Ground state of 10 particles with the Yukawa repulsion exp(−r)/r on a prolate spheroid

10 identical classical particles lie on the spheroid ρ² + (z/2)² = 1 (ρ is the distance from the z axis). Each of the 45 pairs adds v = exp(−r)/r, with r the straight-line distance. Enclose the lowest energy E₀ over all configurations.

Bounds are rounded outwards (lower ones down, upper ones up). Gaps come from the printed bounds.

The tangent in r² at r = 2.98 gives v ≥ 0.050963 − 0.0038196r² (rounded outwards). All points lie in a ball of squared radius 4, so Σ_pairs r² ≤ 400, and E₀ ≥ 0.76. A regular 10-gon at ρ = 1 has the distances 0.618, 1.176, 1.618, 1.902, 2. Unrounded, they give v = 0.8721, 0.2625, 0.1225, 0.07847, 0.06767, so E₀ ≤ 13.70.

The best of 600 numerical descents (point group D2d), with its particles grouped by place on the meridian, and with distances and energies from the unrounded positions:
particles | ρ | z | azimuths φ (°) | nearest r | Σv within
1 | 0 | 2 | – | 1.242 | 0
2 | 0.84 | 1.085 | 0 180 | 1.242 | 0.11089
2 | 0.969 | 0.498 | 90 270 | 1.41 | 0.07440
2 | 0.969 | −0.498 | 0 180 | 1.41 | 0.07440
2 | 0.84 | −1.085 | 90 270 | 1.242 | 0.11089
1 | 0 | −2 | – | 1.242 | 0
Pairs between rows add 4.08344. The total, verified and rounded up, gives E₀ ≤ 4.4541.

Let K(x, x′) = Σ_m K_m(s, s′) cos m(φ − φ′), s being the place on the meridian. If each K_m is a positive semidefinite form in a few functions of s, then Σ_ij K, with i = j included, is a sum of squares. Subtracting it and sharing the one-body terms among the pairs gives E₀ ≥ 45 min [v − 2K(x, x′) + W(x) + W(x′)] with W = −K(x, x)/9. With functions adapted to the trial configuration above, a semidefinite program picks K at sampled positions, and the minimum is then bounded rigorously on small cells that cover all positions. Its dual, the relaxed optimum, is a pair distribution that no configuration need have. The table gives its (uncertified) particle count and mean z in zones cut midway between the rows above. Gaps are relative to 10a|v′(a)| = 5.23, with a = 1.24 the median nearest distance.
functions for m = 0, 1, … | relaxed optimum | lower bound | gap | seconds
4 2 | 2.19 at 1.98, 0.25 at 0.89, 2.57 at 0.55, 2.7 at −0.54, 0.1 at −0.95, 2.19 at −1.98 | 3.20 | 24% | 6.9
5 3 1 | 1.34 at 1.94, 1.85 at 0.94, 1.72 at 0.51, 2.67 at −0.58, 1.01 at −0.95, 1.41 at −1.94 | 4.147 | 5.9% | 7.0
7 5 3 2 | 1.06 at 1.98, 2.35 at 1.03, 1.6 at 0.31, 1.63 at −0.33, 2.3 at −1.03, 1.06 at −1.98 | 4.4052 | 0.93% | 5.9
10 8 6 4 3 1 | 0.94 at 1.98, 2.28 at 1.09, 1.76 at 0.39, 1.82 at −0.39, 2.26 at −1.09, 0.94 at −1.98 | 4.4337 | 0.39% | 7.1
13 11 10 8 6 5 3 1 | 1.02 at 1.97, 2.28 at 1.05, 1.77 at 0.37, 1.66 at −0.4, 2.26 at −1.05, 1.01 at −1.97 | 4.4435 | 0.20% | 18

Of the best kernel's gap of 0.0106 (with shares from unrounded values), 31% is the trial's Σ_ij K, led by m = 4 (16%), m = 0 (8%) and m = 2 (6%). Passing from sampled positions to whole cells loses 23%, and the rest is pairs above the minimum.

The number n of particles with |z| < 2 cos(3π/8) ≈ 0.765 is 4 in the trial and 3.21 in the best kernel's relaxed optimum. Adding up the table's zones by their means would give 3.43, but the cut runs through a zone. Once n is fixed, pairs with two, one or no particles there can have separate minima. For n = 4 a new kernel gives 6 × 0.098792 + 24 × 0.0987734 + 15 × 0.098718 ≥ 4.4440. One more kernel is made for n = 0 to 3 together and one for n = 5 to 10 together (38 s in all), and each n takes the best bound from any kernel, the earlier ones included:
n | E, at least
0 | 4.4437
1 | 4.4438
2 to 3 | 4.4439
4 | 4.4440
5 | 4.4448
6 | 4.4476
7 | 4.4499
8 | 4.4519
9 | 4.4535
10 | 4.4547
Bounds above 4.4541 rule out all but n = 0 to 9 for a ground state. In all, 4.4437 ≤ E₀ ≤ 4.4541, a gap of 0.20% against the tangent's 71%.